A particle in a polyiamond of 35 triangles

▲A ▼B ▲C ·· ▲D ·· ▲E ▼F ··
▼G ▲H ▼I ▲J ▼K ▲L ▼M ▲N ▼O
▲P ▼Q ▲R ▼S ▲T ▼U ▲V ▼W ··
▼X ▲Y ▼Z ▲a ▼b ▲c ▼d ·· ··
·· ▼e ▲f ▼g ▲h ▼i ·· ·· ··

These equilateral triangles of side 1 are joined along their common edges. Bound the lowest eigenvalue λ₁ of the continuum −∇² with hard walls. Is the uncorrected Crouzeix–Raviart level a lower bound?

Bounds are rounded outwards (lower ones down, upper ones up), and the tabulated levels μ are rounded down. Gaps and percentages come from the printed numbers.

The area is 35√3/4, so Faber–Krahn gives λ₁ ≥ 1.198. Along the three lattice directions, chord lengths ℓ are at most (5, 5, 4) in J, T, a and b; (5, 4, 4) in R, S, Z and c; (5, 5, 3) in H, I, L and g. Each chord costs at least π²/ℓ², |∇ψ|² is 2/3 of the three squared derivatives' sum, and no triangle, listed or not, has a smaller Σ1/ℓ² than the first, so λ₁ ≥ (2π²/3)(1/25 + 1/25 + 1/16) ≥ 0.9376.

Crouzeix–Raviart functions are linear on each triangle and match only at edge midpoints. Their lowest level μ obeys μu = 16u − 4s, where s sums u over the other edges of an edge's two triangles. By Collatz–Wielandt, the largest s/u for any positive u on the 43 inner edges bounds μ from below:

edge | u | s | s/u ≤
AB | 7 | 11 + 12 = 23 | 3.286
AG | 11 | 7 + 32 = 39 | 3.546
BC | 12 | 7 + 36 = 43 | 3.584
CI | 36 | 12 + 52 + 68 = 132 | 3.667
DK | 37 | 71 + 64 = 135 | 3.649
EF | 8 | 26 | 3.250
EM | 26 | 8 + 53 + 32 = 93 | 3.577
GH | 32 | 11 + 52 + 54 = 117 | 3.657
HI | 52 | 36 + 32 + 54 + 68 = 190 | 3.654
HQ | 54 | 32 + 52 + 40 + 73 = 197 | 3.649
IJ | 68 | 36 + 52 + 71 + 90 = 249 | 3.662
JK | 71 | 37 + 68 + 90 + 64 = 259 | 3.648
JS | 90 | 68 + 71 + 93 + 98 = 330 | 3.667
KL | 64 | 37 + 71 + 53 + 73 = 234 | 3.657
LM | 53 | 26 + 64 + 73 + 32 = 195 | 3.680
LU | 73 | 64 + 53 + 88 + 63 = 268 | 3.672
MN | 32 | 26 + 53 + 15 + 22 = 116 | 3.625
NO | 15 | 32 + 22 = 54 | 3.600
NW | 22 | 32 + 15 + 33 = 80 | 3.637
PQ | 40 | 54 + 19 + 73 = 146 | 3.650
PX | 19 | 40 + 29 = 69 | 3.632
QR | 73 | 54 + 40 + 93 + 81 = 268 | 3.672
RS | 93 | 90 + 73 + 81 + 98 = 342 | 3.678
RZ | 81 | 73 + 93 + 58 + 74 = 298 | 3.680
ST | 98 | 90 + 93 + 88 + 89 = 360 | 3.674
TU | 88 | 73 + 98 + 89 + 63 = 323 | 3.671
Tb | 89 | 98 + 88 + 77 + 64 = 327 | 3.675
UV | 63 | 73 + 88 + 33 + 36 = 230 | 3.651
VW | 33 | 22 + 63 + 36 = 121 | 3.667
Vd | 36 | 63 + 33 + 36 = 132 | 3.667
XY | 29 | 19 + 58 + 28 = 105 | 3.621
YZ | 58 | 81 + 29 + 28 + 74 = 212 | 3.656
Ye | 28 | 29 + 58 + 15 = 102 | 3.643
Za | 74 | 81 + 58 + 77 + 56 = 272 | 3.676
ab | 77 | 89 + 74 + 56 + 64 = 283 | 3.676
ag | 56 | 74 + 77 + 27 + 28 = 206 | 3.679
bc | 64 | 89 + 77 + 36 + 32 = 234 | 3.657
cd | 36 | 36 + 64 + 32 = 132 | 3.667
ci | 32 | 64 + 36 + 17 = 117 | 3.657
ef | 15 | 28 + 27 = 55 | 3.667
fg | 27 | 56 + 15 + 28 = 99 | 3.667
gh | 28 | 56 + 27 + 17 = 100 | 3.572
hi | 17 | 32 + 28 = 60 | 3.530

So μ ≥ 16 − 4×195/53 = 68/53, from LM. Liu's bound 1/λ₁ ≤ 1/μ + (0.1893h)² allows for what such functions miss on triangles of side h. With h = 1 it gives λ₁ ≥ 1.226. From above, take a continuous piecewise linear ψ with these values on the lattice with h = 1/2, where dots lie on the wall:

     ·   ·   ·       ·       ·   ·   ·
   ·   1   2   ·   ·   ·   ·   0   ·
 ·   2   4   4   ·   3   ·   2   ·   ·   ·
   ·   4   8   9   9   8   6   4   1   ·
     ·   8  13  14  14  11   7   3   ·
   ·   7  13  17  18  15  11   5   ·
 ·   4  10  16  18  17  13   7   ·
   ·   6  12  15  16  13   7   ·
     ·   6  10  12  10   6   ·
       ·   4   6   6   4   ·
         ·   ·   ·   ·   ·

With Σψ² = 5021 and Σψψ′ = 13617 over neighbouring pairs, λ₁ ≤ 32(15063 − 13617)/(15063 + 13617) ≤ 1.614. On finer meshes, the same two methods give:

h | edges | μ | lower | upper | gap/upper | time
1/2 | 191 | 1.4469 | 1.428 | 1.601 | 11% | 20 ms
1/4 | 802 | 1.48648 | 1.4815 | 1.5433 | 4.0% | 40 ms
1/8 | 3284 | 1.5017 | 1.5004 | 1.5239 | 1.5% | 90 ms
1/16 | 13288 | 1.50781 | 1.50749 | 1.51672 | 0.61% | 1.1 s (also bounding λ₂ to λ₅)

Given λ₂ ≥ 3.47 from the last mesh, Lehmann–Goerisch with 2589 quartic functions narrows this to 1.512073 ≤ λ₁ ≤ 1.512110.

At h = 1, μ ≈ 1.342. With λ₁ ≈ 1.51209, and from h = 1 to 1/16, μ/λ₁ − 1 is −11%, −4.3%, −1.7%, −0.69% and −0.28%. So μ isn't seen to exceed λ₁ on these meshes, though only Liu's term guarantees a bound. That term accounts for 22% of the slack at h = 1/2 and 7.0% at 1/16.